Bounds on the spin states of a linear bridge between two t₂g⁵ ions

The cluster has eight orbitals and 14 electrons, with model parameters in eV:
- ions A and B: orbitals xz, yz and xy at ε = −17; U = 6, J = 1
- ligand L: orbitals x and y at ε = −8; U = 4, J = 0.8
Each atom has Σ εᵢnᵢ + U Σ nᵢ↑nᵢ↓, plus Kanamori's (U − 5J/2)nᵢnⱼ − 2J Sᵢ·Sⱼ + J(c†ᵢ↑c†ᵢ↓cⱼ↓cⱼ↑ + h.c.) for each pair of its orbitals. The hopping −t Σσ (c†ᵢσ cⱼσ + h.c.) has t = 0.4 for A(xz)–L(x), A(yz)–L(y), B(xz)–L(x) and B(yz)–L(y).

E(S) is this finite model's lowest energy with total spin S, measured from −106 eV, the rounded minimum without hopping. Which spin is lowest, and how much of the Hilbert space does a proof need?

Bounds are rounded outwards (lower ones down, upper ones up, after a tiny safety margin that can shift even round values). Unless stated otherwise, differences and percentages come from the printed numbers, and those marked ≤ are rounded up.

Write n(s) for an atom with n electrons and spin s. The atomic multiplets used below are
- A and B: 4(1) at −45; 4(0) at −43 and −40; 5(1/2) at −45; 6(0) at −42
- L: 2(1) at −14.4; 2(0) at −12.8 and −11.2; 3(1/2) at −16; 4(0) at −16

Sort the states of spin S into classes by the multiplet on each atom, merging classes that differ by a symmetry of the bond pattern. If a state's parts have lengths xₖ, then ⟨H⟩ ≥ Σ fₖxₖ² − 2Σ τₖₗxₖxₗ, where fₖ is class k's atomic energy and τₖₗ, for l < k, is the norm of the hopping between two classes. So this comparison matrix's lowest eigenvalue bounds E(S) from below. H also conserves the parity of the electron count in each of {A(xz), L(x), B(xz)}, {A(yz), L(y), B(yz)}, A(xy) and B(xy), so each parity sector can have its own matrix, and E(S) is at least the least of their bounds. Numerically a lowest state lies in (even, even, even, even) for S = 0 and (odd, odd, even, even) for S = 1. There the matrix has six classes for S = 0 and four classes for S = 1.

class | A L B | f | τ to earlier rows, S = 0 | τ to earlier rows, S = 1 | x² at the bound, S = 1 | true weight
1 | 5(1/2) 4(0) 5(1/2) | 0 | – | – | 0.963 | 0.963
2 | 6(0) 3(1/2) 5(1/2) | 3 | 0.566 to 1 | 0.566 to 1 | 0.036 | 0.036
3 | 6(0) 4(0) 4(1) | 3 | no such state | 0.566 to 2 | 0.001 | 0.001
4 | 6(0) 4(0) 4(0) | 5 | 0.566 to 2 | no such state | – | –
5 | 6(0) 2(1) 6(0) | 7.6 | no such state | 0.800 to 2 | 0.0004 | 0.0004
6 | 6(0) 4(0) 4(0) | 8 | 0.462 to 2 | no such state | – | –
7 | 6(0) 2(0) 6(0) | 9.2 | 0.800 to 2 | no such state | – | –
8 | 6(0) 2(0) 6(0) | 10.8 | 0.800 to 2 | no such state | – | –

With their entries unrounded, the matrices' lowest eigenvalues are at least −0.11057 and −0.10946. Next, keep all states below a cut in f. Alone they give an upper bound. Keeping their coupling to the rest, whose own block is replaced by floors from its comparison matrix, gives a lower bound. For S = 1 the cuts keep 9, 27 and 28 of 28 states. The last row is a verified diagonalization, and the others took 0.07 s in all.

method | E(0) | E(1)
classes by charge alone | ≥ −0.1076 | ≥ −0.1095
classes by multiplet | ≥ −0.1106 | ≥ −0.1095
classes by multiplet and parity | ≥ −0.1106 | ≥ −0.1095
cut at 1 eV | [−0.111, 0.001] | [−0.110, 0.001]
cut at 6 eV | [−0.1076, −0.1051] | [−0.1095, −0.1065]
cut at 10 eV | [−0.1076, −0.1075] | [−0.1095, −0.1094]
all states | [−0.10753, −0.10752] | [−0.10946, −0.10945]

For S = 1 the multiplet bound in the sector shown is tight to 10⁻⁶ eV before rounding. Finer classes needn't help: for S = 0, splitting the charge classes by multiplet lowers the bound. The ground state is a triplet, and the singlet is 1.92 to 1.94 meV higher. Given its upper bound, the rows down to classes by charge alone already exclude the other spin shown. Comparing the bounds by multiplet and parity with each other would wrongly favour S = 0.

With every hopping scaled, the bound by multiplet and parity and a numerical eigenvector give these brackets.

factor | E(0) | E(1) | width/|E(1)|
0.25 | [−0.00669, −0.00667] | [−0.00668, −0.00667] | ≤0.15%
0.5 | [−0.02692, −0.02672] | [−0.02686, −0.02685] | ≤0.04%
1.5 | [−0.259, −0.243] | [−0.25281, −0.25280] | ≤0.01%
2 | [−0.482, −0.436] | [−0.46142, −0.46141] | ≤0.01%